Klein–Gordon levels of a spinless particle in a half-screened charge, from both sides

In the continuum in three dimensions (ħ = c = 1, unit mass), (E − V)²ψ = (1 − ∇²)ψ with V = −0.175(1 + e^(−0.05r))/r. The less singular solution is taken at r = 0. Bound the lowest positive E for ℓ = 0, ℓ = 1 and ℓ = 2. Errors are relative to the binding energy 1 − E.

Bounds are rounded outwards (lower ones down, upper ones up). Errors come from the printed numbers.

In each sector, and for any φ(r), completing a square gives 1 − ∇² ≥ M = 1 + φ′ + (2ℓ + 2)φ/r − φ². A solution needs (E − V)² ≥ M somewhere, and V ≤ 0, so E ≥ inf L with L = V + √M. From above, a trial energy E < 1 is at or above the level once ⟨(E − V)²⟩ ≥ 1 + ⟨p²⟩ in some state, so any reduced radial function u gives E ≤ ⟨V⟩ + √(1 + ⟨p²⟩ − ⟨V²⟩ + ⟨V⟩²). From a simple start, and with coefficients from convex optimization, each step adds the term that does best and can be rounded and proved in interval arithmetic, with near ties going to the shorter formula. A few of the others, picked by rank, are compared with it, using unrounded and uncertified optima. The tables give L at a few radii, the lower bound's error, and the time to round and prove it. Errors are measured from the middle of a validated node count's interval.

Take ℓ = 0. As V ≥ −0.35/r, N = ½ + √(0.25 − 0.1225) ≈ 0.857071 gives E ≥ N/√(N² + 0.1225) ≥ 0.9257 (12%).
1. With φ = 0.16/r + 0.368, M = 0.1344/r² + 0.61824/r + 0.864576 and L ≥ 0.9298, tightest at r ≈ 0.90 and ∞.
2. Adding 1/(10 + r) removes 88% of the error. That gain would be 96% as large with e^(−0.1r) and 39% with e^(−0.5r). With φ = 0.143/r + 0.3589 + 0.22/(10 + r), M = 0.122551/r² + 0.6151546/r + 0.87119079 + 0.37708/(r(10 + r)) − 0.157916/(10 + r) − 0.2684/(10 + r)² and L ≥ 0.93336, tightest at r ≈ 2.1 and ∞.
3. Adding r e^(−0.1r) removes 98% of the error. That gain would be 99.9% as large with e^(−0.2r) and 41% with r/(0.25 + r²). With φ = 0.14293/r + 0.3577 + 0.2016/(10 + r) + 0.001414r e^(−0.1r), φ′ + 2φ/r = 0.14293/r² + 0.7154/r + 0.2016(20 + r)/(r(10 + r)²) + 0.0001414(30 − r)e^(−0.1r) and L ≥ 0.9338311, tightest at r ≈ 1.2 and 4.9.
A node count gives 0.93384056 < E < 0.93384057.
step | L(0.3) | L(1.3) | L(3) | L(5.6) | L(10) | error | time
1 | 0.9441 | 0.9307 | 0.9334 | 0.9347 | 0.9351 | 6.1% | 60 ms
2 | 0.93667 | 0.93360 | 0.93347 | 0.93409 | 0.93482 | 0.73% | 0.1 s
3 | 0.9338883 | 0.9338313 | 0.9338363 | 0.9338327 | 0.9339355 | 0.014% | 0.2 s
u = r e^(−0.43r) has ⟨p²⟩ = 0.1849, ⟨V⟩ = −674111/4732000 ≈ −0.14246 and ⟨V²⟩ ≈ 0.04288, so the root is about 1.07811 and E ≤ 0.9357 (2.8%). u = r^0.86 e^(−0.377r) has ⟨p²⟩ ≈ 0.19740139, ⟨V⟩ ≈ −0.14540919 and ⟨V²⟩ ≈ 0.05376037, so the root is about 1.07925199 and E ≤ 0.9338428 (0.0034%). The Schrödinger level, near 0.94664 with its rest mass, is too high by about 19%.

Take ℓ = 1. As V ≥ −0.35/r, N = ½ + √(2.25 − 0.1225) ≈ 1.95860 gives E ≥ N/√(N² + 0.1225) ≥ 0.98440 (68%).
1. With φ = 0.3/r + 0.143, M = 0.81/r² + 0.4862/r + 0.979551 and L ≥ 0.98959, tightest at r ≈ 7.6.
2. Adding r/(50 + r) removes 99.7% of the error. That gain would be 99% as large with e^(−0.02r). With φ = 0.04141/r + 0.1759 − 0.05254r/(50 + r), M = 0.1225152119/r² + 0.689031962/r + 0.96905919 − 0.2583486372/(50 + r) + 0.018483572r/(50 + r) + 0.05254r/(50 + r)² − 0.0027604516r²/(50 + r)² and L ≥ 0.990724, tightest at r ≈ 9.7 and 28.
3. Adding r e^(−0.1r) removes 88% of the error. That gain would be 97% as large with e^(−0.2r). With φ = 0.04143/r + 0.17546 − 0.05184r/(50 + r) + 0.000072r e^(−0.1r), φ′ + 4φ/r = 0.12429/r² + 0.70184/r − 0.10368(125 + 2r)/(50 + r)² + 0.0000072(50 − r)e^(−0.1r) and L ≥ 0.99072711, tightest at r ≈ 7.9 and 19.
A node count gives 0.990727549 < E < 0.990727550.
step | L(4) | L(8.1) | L(14) | L(22) | L(40) | error | time
1 | 0.99362 | 0.98962 | 0.99046 | 0.99106 | 0.99113 | 12% | 40 ms
2 | 0.9907652 | 0.9907250 | 0.9907256 | 0.9907251 | 0.9907337 | 0.038% | 0.2 s
3 | 0.99072728 | 0.99072711 | 0.99072721 | 0.99072721 | 0.9907418 | 0.0047% | 0.3 s
u = r² e^(−0.17r) has ⟨p²⟩ = 0.0289, ⟨V⟩ ≈ −0.0234674 and ⟨V²⟩ ≈ 0.0008221, so the root is about 1.0142133 and E ≤ 0.990746 (0.20%). u = r^1.89 e^(−0.158r) has ⟨p²⟩ ≈ 0.02798484, ⟨V⟩ ≈ −0.02302601 and ⟨V²⟩ ≈ 0.00081342, so the root is about 1.01375619 and E ≤ 0.9907302 (0.029%).

Take ℓ = 2. As V ≥ −0.35/r, N = ½ + √(6.25 − 0.1225) ≈ 2.97538 gives E ≥ N/√(N² + 0.1225) ≥ 0.99315 (181%).
1. With φ = 0.7/r + 0.0718, M = 3.01/r² + 0.33028/r + 0.99484476 and L ≥ 0.9974, tightest at r ≈ 23 and 320.
2. Adding r/(400 + r²) removes 96% of the error. That gain would be 98% as large with 1/(50 + r). With φ = 0.314/r + 0.067 + 0.6691r/(400 + r²), M = 1.471404/r² + 0.359924/r + 0.995511 + 4.2635052/(400 + r²) − 0.0896594r/(400 + r²) − 1.78589481r²/(400 + r²)² and L ≥ 0.9975548, tightest at r ≈ 14, 33 and 79.
3. Adding r/(20 + r) removes 69% of the error. That gain would be 93% as large with r e^(−0.5r). With φ = 0.04/r + 0.116 + 0.27r/(400 + r²) − 0.05147r/(20 + r), φ′ + 6φ/r = 0.2/r² + 0.696/r + 1.35(560 + r²)/(400 + r²)² − 0.10294(70 + 3r)/(20 + r)² and L ≥ 0.9975591, tightest at r ≈ 29 and 62.
A node count gives 0.99756104 < E < 0.99756105.
step | L(10) | L(24) | L(38) | L(57) | L(90) | error | time
1 | 1.00046 | 0.99740 | 0.99751 | 0.99753 | 0.99748 | 6.6% | 50 ms
2 | 0.997672 | 0.9975603 | 0.9975557 | 0.9975571 | 0.9975558 | 0.26% | 0.1 s
3 | 0.9975609 | 0.9975604 | 0.9975604 | 0.9975595 | 0.9975682 | 0.080% | 0.2 s
u = r³ e^(−0.09r) has ⟨p²⟩ = 0.0081, ⟨V⟩ ≈ −0.0064562 and ⟨V²⟩ ≈ 0.0000561, so the root is about 1.0040347 and E ≤ 0.997579 (0.74%). u = r^2.6 e^(−0.0776r) has ⟨p²⟩ ≈ 0.00805107, ⟨V⟩ ≈ −0.00644556 and ⟨V²⟩ ≈ 0.00005886, so the root is about 1.00400884 and E ≤ 0.9975633 (0.092%).

Without the node counts, the best bounds above put the steps from one of these levels to the next between 0.056884 and 0.056900, and between 0.0068289 and 0.0068362.